¹⁸⁷Pb in the i13/2–p3/2–f5/2–p1/2 shell model with a Gaussian force

¹⁸⁷Pb is modelled as five neutrons outside an inert ¹⁸²Pb core, in the finite basis of the orbits 0i13/2, 2p3/2, 1f5/2 and 2p1/2 at ε = 0, 0.7, 1 and 1.6 MeV. They interact only through the force v exp(−r₁₂²/b²), for oscillator orbitals of length b, with v = −24 MeV in spin singlets and 0 MeV in triplets. Bound the ground-state energy E, the lowest of 3,998 levels.

Bounds are rounded outwards (lower ones down, upper ones up). Gaps come from the printed numbers.

Some diagonal elements of the interaction V, in MeV:
i13/2–i13/2, J = 0, 2, 4, 6, 8, 10, 12: −1.05, −0.63, −0.33, −0.21, −0.14, −0.10, −0.09
i13/2–p3/2, J = 5…8: −0.40, −0.05, −0.15, 0
i13/2–f5/2, J = 4…9: −0.02, −0.06, −0.04, −0.13, −0.07, −0.48
p3/2–p3/2, J = 0, 2: −1.03, −0.33
p3/2–f5/2, J = 1…4: 0, −0.12, −0.08, −0.48
f5/2–f5/2, J = 0, 2, 4: −0.75, −0.30, −0.13
Between J = 0 pairs in i13/2, p3/2, f5/2, p1/2, V ≈ [−1.05, −0.19, −0.34, −0.13; −0.19, −1.03, −0.38, −0.73; −0.34, −0.38, −0.75, −0.27; −0.13, −0.73, −0.27, −0.51].

Average over all determinants of (i13/2)⁵. Pair counts times means of the unrounded V are 10·(−0.182) for i13/2–i13/2. With Σε = 0, this centroid gives E ≤ −1.82.

H is the sum over 10 pairs of V + (ε₁ + ε₂)/4, whose lowest eigenvalues are at least −1.540 (J = 0⁺), −0.836 (J = 0⁺), −0.795 (J = 2⁺) and −0.527 (J = 2⁺). So E ≥ 10·(−1.540) ≥ −15.40. By Sasaki's bound one pair state holds at most (5 − 1)/2 = 2 pairs, so filling the multiplets gives E ≥ 2·(−1.540) + 2·(−0.836) + 6·(−0.795) ≥ −9.53.

Minimizing ⟨H⟩ over two-body density matrices that obey necessary conditions gives a lower bound. Coupled to good angular momentum, the matrix has 67 entries. D, Q and G require ⟨O†O⟩ ≥ 0 for O = aa, a†a† and a†a, and T1 and T2 require ⟨O†O + OO†⟩ ≥ 0 for a†a†a† and a†a†a, in blocks labelled by the rank and parity of O. Where a row's optimum clearly violates a block not yet imposed, one is named.
conditions | blocks, largest size | E ≥ | gap | violated eigenvalue | time
D | 15, 6 | −15.40 | 906% | G(1⁺): −1.3 | 20 ms
DQ | 30, 6 | −15.40 | 906% | G(1⁺): −1.3 | 30 ms
DG | 35, 9 | −3.78 | 45% | T2(7/2⁺): −0.071 | 60 ms
DQG | 50, 9 | −3.78 | 45% | T2(7/2⁺): −0.071 | 70 ms
+T1 | 80, 16 | −3.78 | 45% | T2(7/2⁺): −0.071 | 0.2 s
+T2 | 115, 50 | −3.72 | 41% | – | 1 s
From above, Hartree–Fock (90 ms) gives −2.56 and diagonalization in the better parity sector (1,952 states, 40 ms) gives −3.17. So −3.72 ≤ E ≤ −3.17 MeV, with the lower bound from the +T2 row, whose own certificate isn't printed. Gaps to that upper bound are shares of 1.35 MeV, the trial state's gain below the centroid.

In the trial state, the DQG certificate's squares make up its gap of 0.61 MeV (G 91%, D 9%). Of its 20 G blocks, these matter most. Listed, from unrounded values, are the lowest eigenvalue at the DQ optimum, the MeV lost if the block is dropped, its squares' value in the trial state, and the main transitions in its leading square.
block | eigenvalue | loss | value | transitions
(1⁺) | −1.34 | 2.0 | 0.18 | 41% i13/2→i13/2, 26% p3/2→p3/2, 11% p1/2→p3/2
(3⁺) | −1.34 | 0.026 | 0.16 | 75% i13/2→i13/2, 15% p3/2→p3/2
(4⁻) | −0.40 | 0.022 | 0.03 | 92% f5/2→i13/2, 8% i13/2→f5/2
(5⁺) | −0.41 | 0.014 | 0.09 | 95% i13/2→i13/2, 5% f5/2→f5/2
(5⁻) | −0.69 | 0.011 | 0.02 | 52% p3/2→i13/2, 36% f5/2→i13/2, 9% i13/2→p3/2

The orbits' occupations (uncertified), and the number of pairs in the fullest J = 0 state, with I the total spin:
optimum | i13/2 | p3/2 | f5/2 | p1/2 | pairs | ⟨I²⟩
DQ | 1.81 | 1.79 | 0.82 | 0.58 | 10.00 | −307.1
DQG | 4.44 | 0.28 | 0.22 | 0.06 | 2.02 | 0.0
+T1 | 4.44 | 0.28 | 0.22 | 0.06 | 2.02 | 0.0
+T2 | 4.55 | 0.23 | 0.18 | 0.04 | 2.04 | 0.03
Hartree–Fock | 5.00 | 0 | 0 | 0 | 0.28 | 45.3
diagonalization | 4.68 | 0.16 | 0.13 | 0.03 | 1.49 | 48.8
The +T2 optimum is still no state, as an odd number of nucleons has ⟨I²⟩ ≥ 3/4.

Neighbouring nuclei, with the same H, have these two lower bounds and upper bound:
nucleus | DQG | +T2 | E ≤
¹⁸⁵Pb | −1.92 | −1.91 | −1.37
¹⁸⁶Pb | −2.79 | −2.76 | −2.75
¹⁸⁷Pb | −3.78 | −3.72 | −3.17
¹⁸⁸Pb | −4.88 | −4.79 | −4.77
¹⁸⁹Pb | −6.11 | −5.96 | −5.39
Removing a neutron from ¹⁸⁷Pb changes E by 0.41 to 0.97 MeV. E(¹⁸⁶Pb) + E(¹⁸⁸Pb) − 2E(¹⁸⁷Pb) is between −1.21 and −0.08, so ¹⁸⁷Pb lies above its neighbours' mean.